Free energy of the ternary alloy on the bilayer kagome lattice

The infinite bilayer kagome lattice has sites A to F in each cell (x,y). The bonds are A–B, A–C, A–C(−1,0), A–E, A–E(0,−1), B–D, B–D(−1,0), B–F, B–F(0,−1), C–D, C–E, C–E(1,−1), D–F, D–F(1,−1), E–F and their translates, where a bare letter means cell 0. Each site holds an atom a, b or c, at equal chemical potentials. aᵢ is 1 if site i holds a, [ab]ᵢⱼ is 1 if the two sites hold one a and one b, both are otherwise 0, and so on. The Boltzmann weight has a factor (3/4)^([ab]ᵢⱼ) · (2/3)^([ac]ᵢⱼ) · (1/3)^([bc]ᵢⱼ) for each bond. Z sums these weights on a box of N sites with free boundaries. Bound p = lim (ln Z)/N, which is −βf per site.

Bounds are rounded outwards (lower ones down, upper ones up). Gaps and percentages come from the printed numbers.

Give the states a, b, c independent probabilities (13/22, 4/11, 1/22) on every site. By Gibbs–Bogoliubov, p is at least any state's entropy plus its mean log weight, here 0.81923 + (130/121) ln(3/4) + 0.13430 ln(2/3) + (10/121) ln(1/3), so p ≥ 0.3649.

Order the sites by y, then x, then letter, and write the weight as a product of one factor W per site, which depends on that site and on a few earlier ones, its shield. Summing over the last site turns its W into a number R(shield), and so on backwards, so each site multiplies Z by between min R and max R. Moving a positive factor from some sites in one W to their translates in another leaves p unchanged, and can make R more even. Each site is numbered 0, and its shield 1, 2, … is the first k of its list, but always includes those before the semicolon, with which it interacts.
A: C(−1,0), E(0,−1); E(1,−1), D(−1,0), F(0,−1), F(1,−1)
B: A, D(−1,0), F(0,−1); F(1,−1), E(1,−1), F(−1,0)
C: A, E(1,−1); B, F(1,−1), E(2,−1), F(2,−1)
D: C, B, F(1,−1); F(2,−1), A, E(1,−1)
E: C, A; D, B, E(−1,0), F(−1,0)
F: E, D, B; F(−1,0), E(−1,0), F(2,−1)

With nothing moved, only the sites that interact with site 0 matter.
A: W = (3/4)^([ab]₀₁ + [ab]₀₂) · (2/3)^([ac]₀₁ + [ac]₀₂) · (1/3)^([bc]₀₁ + [bc]₀₂), so R(aa) = 1 + 9/16 + 4/9 = 289/144, R(ab) = R(ba) = 2×3/4 + 2/9 = 31/18, R(ac) = R(ca) = 2×2/3 + 1/4 = 19/12, R(bb) = 9/16 + 1 + 1/9 = 241/144, R(bc) = R(cb) = 1/2 + 2×1/3 = 7/6, R(cc) = 4/9 + 1/9 + 1 = 14/9.
B: W = (3/4)^([ab]₀₁ + [ab]₀₂ + [ab]₀₃) · (2/3)^([ac]₀₁ + [ac]₀₂ + [ac]₀₃) · (1/3)^([bc]₀₁ + [bc]₀₂ + [bc]₀₃). The 27 sums run from R(bcc) = 2×0.33333 + 0.11111 ≈ 0.7778 to R(aaa) = 1 + 0.422 + 0.296 = 1.718.
C: W = (3/4)^([ab]₀₁ + [ab]₀₂) · (2/3)^([ac]₀₁ + [ac]₀₂) · (1/3)^([bc]₀₁ + [bc]₀₂), so R(aa) = 1 + 9/16 + 4/9 = 289/144, R(ab) = R(ba) = 2×3/4 + 2/9 = 31/18, R(ac) = R(ca) = 2×2/3 + 1/4 = 19/12, R(bb) = 9/16 + 1 + 1/9 = 241/144, R(bc) = R(cb) = 1/2 + 2×1/3 = 7/6, R(cc) = 4/9 + 1/9 + 1 = 14/9.
D: W = (3/4)^([ab]₀₁ + [ab]₀₂ + [ab]₀₃) · (2/3)^([ac]₀₁ + [ac]₀₂ + [ac]₀₃) · (1/3)^([bc]₀₁ + [bc]₀₂ + [bc]₀₃). The 27 sums run from R(bcc) = 2×0.33333 + 0.11111 ≈ 0.7778 to R(aaa) = 1 + 0.422 + 0.296 = 1.718.
E: W = (3/4)^([ab]₀₁ + [ab]₀₂) · (2/3)^([ac]₀₁ + [ac]₀₂) · (1/3)^([bc]₀₁ + [bc]₀₂), so R(aa) = 1 + 9/16 + 4/9 = 289/144, R(ab) = R(ba) = 2×3/4 + 2/9 = 31/18, R(ac) = R(ca) = 2×2/3 + 1/4 = 19/12, R(bb) = 9/16 + 1 + 1/9 = 241/144, R(bc) = R(cb) = 1/2 + 2×1/3 = 7/6, R(cc) = 4/9 + 1/9 + 1 = 14/9.
F: W = (3/4)^([ab]₀₁ + [ab]₀₂ + [ab]₀₃) · (2/3)^([ac]₀₁ + [ac]₀₂ + [ac]₀₃) · (1/3)^([bc]₀₁ + [bc]₀₂ + [bc]₀₃). The 27 sums run from R(bcc) = 2×0.33333 + 0.11111 ≈ 0.7778 to R(aaa) = 1 + 0.422 + 0.296 = 1.718.
Hence, rounding outwards, 7/6 × 0.7777 × 7/6 × 0.7777 × 7/6 × 0.7777 ≤ e^(6p) ≤ 289/144 × 1.719 × 289/144 × 1.719 × 289/144 × 1.719, and −0.049 ≤ p ≤ 0.620.

At k = 2, move factors from 1 of A to 0 of C; 2 of A to 0 of E; 1 of B to 0 of A; 2 of C to 0 of E; 2 of D to 0 of B; 2 of E to 0 of A; 1 of E to 0 of C and 3 of F to 0 of B.
A: W = (3/4)^([ab]₀₁ + [ab]₀₂ − 2a₀ + a₂) · (2/3)^([ac]₀₁ + [ac]₀₂) · (1/3)^([bc]₀₁ + [bc]₀₂) · (7/8)^a₁, so R(aa) = 1.827, R(ab) = 2.017, R(ac) = 1.839, R(ba) = 1.729, R(bb) = 2 + 0.111 = 2.111, R(bc) = R(cb) = 0.8889 + 2×0.3333 ≈ 1.556, R(ca) = 1.576, R(cc) = 1.901.
B: W = (3/4)^([ab]₀₁ + [ab]₀₂ + [ab]₀₃ + a₁) · (2/3)^([ac]₀₁ + [ac]₀₂ + [ac]₀₃) · (1/3)^([bc]₀₁ + [bc]₀₂ + [bc]₀₃) · (5/4)^(2a₀). The 27 sums run from R(abc) = 0.5859 + 0.1875 + 0.1667 = 0.9401 to R(baa) = 1.172 + 0.563 + 0.148 = 1.883.
C: W = (3/4)^([ab]₀₁ + [ab]₀₂ + a₂) · (2/3)^([ac]₀₁ + [ac]₀₂) · (1/3)^([bc]₀₁ + [bc]₀₂) · (8/7)^(2a₀), so R(aa) = 1.735, R(ab) = 0.980 + 0.750 + 0.222 = 1.952, R(ac) = 1.787, R(ba) = 1.464, R(bb) = 1.846, R(bc) = R(cb) = 0.6531 + 2×0.3333 ≈ 1.320, R(ca) = 1.341, R(cc) = 1.692.
D: W = (3/4)^([ab]₀₁ + [ab]₀₂ + [ab]₀₃) · (2/3)^([ac]₀₁ + [ac]₀₂ + [ac]₀₃) · (1/3)^([bc]₀₁ + [bc]₀₂ + [bc]₀₃) · (4/5)^a₂. The 27 sums run from R(bac) = 0.4000 + 0.2000 + 0.1778 = 0.7778 to R(aba) = 0.750 + 0.563 + 0.148 = 1.461.
E: W = (3/4)^([ab]₀₁ + [ab]₀₂ − 2a₀ + a₂) · (2/3)^([ac]₀₁ + [ac]₀₂) · (1/3)^([bc]₀₁ + [bc]₀₂) · (7/8)^a₁, so R(aa) = 1.827, R(ab) = 2.017, R(ac) = 1.839, R(ba) = 1.729, R(bb) = 2 + 0.111 = 2.111, R(bc) = R(cb) = 0.8889 + 2×0.3333 ≈ 1.556, R(ca) = 1.576, R(cc) = 1.901.
F: W = (3/4)^([ab]₀₁ + [ab]₀₂ + [ab]₀₃) · (2/3)^([ac]₀₁ + [ac]₀₂ + [ac]₀₃) · (1/3)^([bc]₀₁ + [bc]₀₂ + [bc]₀₃) · (4/5)^a₃. The 27 sums run from R(bca) = 0.4000 + 0.2000 + 0.1778 = 0.7778 to R(aab) = 0.750 + 0.563 + 0.148 = 1.461.
Hence, rounding outwards, 1.555 × 0.9401 × 1.319 × 0.7777 × 1.555 × 0.7777 ≤ e^(6p) ≤ 2.112 × 1.883 × 1.952 × 1.461 × 2.112 × 1.461, and 0.099 ≤ p ≤ 0.593.

Next, arbitrary moved factors are optimized for each side separately, the lower one by a local search. The upper bound is then the Markov entropy decomposition, which replaces the entropy per site by that of a site given its shield. Gaps are relative to Δ = p − 0.1032, the gain over uniformly random states, which is 0.307 at the midpoint of the best bounds.
k | shield states | p ≥ | p ≤ | gap/Δ | time
2 | 108 | 0.381 | 0.475 | 31% | 0.2 s
3 | 162 | 0.387 | 0.448 | 20% | 0.2 s
4 | 486 | 0.398 | 0.429 | 10% | 0.5 s
5 | 1,458 | 0.404 | 0.420 | 5.2% | 2 s
6 | 4,374 | 0.4073 | 0.4133 | 2.0% | 25 s

The Bethe approximation, 0.4031, lies 1.4% of Δ below the best lower bound. At k = 4, the upper bound is 0.620 with nothing moved, 0.500 with one-site factors and 0.429 with pairs, as with all factors.

The local distribution that attains the k = 6 upper bound has, uncertified, ⟨[ab]ᵢⱼ⟩ = 0.329, ⟨[ac]ᵢⱼ⟩ = 0.107 and ⟨[bc]ᵢⱼ⟩ = 0.028, against 0.430, 0.054 and 0.033 in the product state. With the weight (1/3)^([bc]ᵢⱼ) changed to w^([bc]ᵢⱼ), the bounds on p are these.
w | product state ≥ | k = 4 ≥ | k = 4 ≤
1/8 | 0.335 | 0.358 | 0.400
1/5 | 0.341 | 0.372 | 0.408
1/4 | 0.348 | 0.382 | 0.415
1/3 | 0.364 | 0.398 | 0.429
2/5 | 0.382 | 0.416 | 0.443
1/2 | 0.417 | 0.450 | 0.473
2/3 | 0.500 | 0.533 | 0.548